30 free fermions in a polyomino of 14 squares

A · · · · ·
B · · C · ·
D E F G H I
J K L M N ·

A to N are unit squares. Spinless fermions fill the lowest 30 levels λₙ of the continuum −∇² in their union, which has hard walls. Bound each level and the total energy. Which particle numbers close a shell?

Bounds, including those on the gaps between levels, are rounded outwards (lower ones down, upper ones up). Gaps and percentages come from the printed bounds.

With area 14, the Li–Yau bound on the sum is 2π×30²/14 ≥ 403.9. Cutting the region into rectangles, and freeing each side that isn't entirely wall, lowers every level. A rectangle's levels are π² times the sum of (half-waves/length)² along x and y:

piece | size | hard on | levels/π²
AB | 1×2 | left, right, top | 1 + (1/4)² = 17/16; 1 + (3/4)² = 25/16; 1 + (5/4)² = 41/16; too high: 1 + (7/4)² = 65/16
C | 1×1 | left, right, top | 1 + (1/2)² = 5/4; too high: 1 + (3/2)² = 13/4
DEFGHJKLMN | 5×2 | left, bottom | (1/10)² + (1/4)² = 29/400; (3/10)² + (1/4)² = 61/400; (1/2)² + (1/4)² = 5/16; (7/10)² + (1/4)² = 221/400; (1/10)² + (3/4)² = 229/400; (3/10)² + (3/4)² = 261/400; (1/2)² + (3/4)² = 13/16; (9/10)² + (1/4)² = 349/400; (7/10)² + (3/4)² = 421/400; (11/10)² + (1/4)² = 509/400; (9/10)² + (3/4)² = 549/400; (1/10)² + (5/4)² = 629/400; (3/10)² + (5/4)² = 661/400; (13/10)² + (1/4)² = 701/400; (11/10)² + (3/4)² = 709/400; (1/2)² + (5/4)² = 29/16; (7/10)² + (5/4)² = 821/400; (13/10)² + (3/4)² = 901/400; (3/2)² + (1/4)² = 37/16; (9/10)² + (5/4)² = 949/400; (11/10)² + (5/4)² = 1109/400; (3/2)² + (3/4)² = 45/16; (17/10)² + (1/4)² = 1181/400; (1/10)² + (7/4)² = 1229/400; (3/10)² + (7/4)² = 1261/400; too high: (13/10)² + (5/4)² = 1301/400
I | 1×1 | right, bottom, top | (1/2)² + 1 = 5/4; too high: (3/2)² + 1 = 13/4

Hard partitions raise every level:

piece | size | levels/π²
AB | 1×2 | 1 + (1/2)² = 5/4; 1 + 1 = 2; 1 + (3/2)² = 13/4; too high: 2² + (1/2)² = 17/4
C, I | 1×1 | 1 + 1 = 2; too high: 1 + 2² = 5
DEFGHJKLMN | 5×2 | (1/5)² + (1/2)² = 29/100; (2/5)² + (1/2)² = 41/100; (3/5)² + (1/2)² = 61/100; (4/5)² + (1/2)² = 89/100; (1/5)² + 1 = 26/25; (2/5)² + 1 = 29/25; 1 + (1/2)² = 5/4; (3/5)² + 1 = 34/25; (4/5)² + 1 = 41/25; (6/5)² + (1/2)² = 169/100; 1 + 1 = 2; (7/5)² + (1/2)² = 221/100; (1/5)² + (3/2)² = 229/100; (2/5)² + (3/2)² = 241/100; (6/5)² + 1 = 61/25; (3/5)² + (3/2)² = 261/100; (8/5)² + (1/2)² = 281/100; (4/5)² + (3/2)² = 289/100; (7/5)² + 1 = 74/25; 1 + (3/2)² = 13/4; (9/5)² + (1/2)² = 349/100; (8/5)² + 1 = 89/25; (6/5)² + (3/2)² = 369/100; (1/5)² + 2² = 101/25; (2/5)² + 2² = 104/25; too high: (7/5)² + (3/2)² = 421/100

Crouzeix–Raviart levels μₙ on triangles of diameter at most h give 1/λₙ ≤ 1/μₙ + (0.1893h)² (Liu). This proves λ₃₃ ≥ 39.7, which lets the Lehmann–Goerisch method turn 32 piecewise polynomial Ritz functions into lower bounds. Level by level, there are four lower bounds and two upper ones:

n | ≥ cut | ≥ enclosing 6×4 box | ≥ Liu | ≥ Lehmann | ≤ Ritz | ≤ partitioned
1 | 0.71 | 0.89 | 2.69 | 2.7036 | 2.7037 | 2.87
2 | 1.50 | 1.71 | 3.77 | 3.7843 | 3.7844 | 4.05
3 | 3.08 | 2.74 | 5.69 | 5.7197 | 5.7199 | 6.03
4 | 5.45 | 3.08 | 8.03 | 8.0837 | 8.0838 | 8.79
5 | 5.65 | 3.56 | 9.05 | 9.1310 | 9.1311 | 10.27
6 | 6.43 | 4.93 | 9.89 | 9.9660 | 9.9661 | 11.45
7 | 8.01 | 5.00 | 10.99 | 11.0642 | 11.0643 | 12.34
8 | 8.61 | 5.82 | 11.55 | 11.6211 | 11.6212 | 12.34
9 | 10.38 | 6.64 | 12.74 | 12.8216 | 12.8217 | 13.43
10 | 10.48 | 6.85 | 13.45 | 13.5359 | 13.5360 | 16.19
11 | 12.33 | 7.47 | 14.92 | 15.0340 | 15.0341 | 16.68
12 | 12.33 | 8.01 | 15.43 | 15.5343 | 15.5344 | 19.74
13 | 12.55 | 9.32 | 16.52 | 16.6434 | 16.6436 | 19.74
14 | 13.54 | 9.93 | 17.54 | 17.6604 | 17.6605 | 19.74
15 | 15.42 | 10.14 | 19.60 | 19.7392 | 19.7393 | 19.74
16 | 15.51 | 10.48 | 21.17 | 21.3881 | 21.3883 | 21.82
17 | 16.30 | 10.96 | 21.61 | 21.8522 | 21.8524 | 22.61
18 | 17.29 | 12.33 | 22.17 | 22.4019 | 22.4020 | 23.79
19 | 17.49 | 12.33 | 22.99 | 23.2305 | 23.2307 | 24.09
20 | 17.88 | 12.40 | 24.21 | 24.4625 | 24.4628 | 25.76
21 | 20.25 | 14.05 | 26.01 | 26.3373 | 26.3376 | 27.74
22 | 22.23 | 14.25 | 26.20 | 26.5192 | 26.5194 | 28.53
23 | 22.82 | 15.42 | 27.56 | 27.8894 | 27.8898 | 29.22
24 | 23.41 | 15.69 | 28.40 | 28.7297 | 28.7302 | 32.08
25 | 25.29 | 15.90 | 30.30 | 30.6672 | 30.6681 | 32.08
26 | 27.36 | 16.51 | 31.06 | 31.4637 | 31.4647 | 34.45
27 | 27.75 | 16.72 | 33.17 | 33.7094 | 33.7108 | 35.14
28 | 29.14 | 17.88 | 33.35 | 33.8253 | 33.8275 | 36.42
29 | 30.32 | 18.16 | 34.97 | 35.5130 | 35.5168 | 39.88
30 | 31.11 | 18.98 | 36.24 | 36.7975 | 36.8029 | 41.06

Below, bracketing sums the cut and partitioned columns, and the finer Liu row and the last row sum theirs. The other rows are separate runs. Rows with a polynomial degree use Lehmann–Goerisch and Ritz, on meshes that are plain or graded towards the re-entrant corners. Liu's totals are compared with the last upper bound.

method | size | total ≥ | total ≤ | gap/upper | time
bracketing | 4 and 4 pieces | 470 | 649 | 28% | –
Liu, h = 0.35 | 628 edges | 513.0 | – | 14% | 90 ms
Liu, h = 0.088 | 10576 edges | 591.2 | – | 1.1% | 2.0 s
degree 2 | 181 functions | no bound, as Ritz value 32 is 42.02 | 632.2 | – | 10 ms
degree 3 | 439 functions | 571 | 601 | 5.0% | 50 ms
degree 3, graded | 847 functions | 581 | 600 | 3.2% | 80 ms
degree 5, graded | 3611 functions | 597.829 | 597.849 | 0.0033% | 0.4 s

With λ₃₁ ≥ 37.7852, the lower bounds' mean spacing is 1.17. The widest proved gaps follow three particles (at least 2.36, or 2.0 spacings), 26 particles (at least 2.24, or 1.9 spacings) and 14 particles (at least 2.07, or 1.8 spacings). Even the narrowest, after 27 particles, is at least 0.11, so all 30 levels are simple.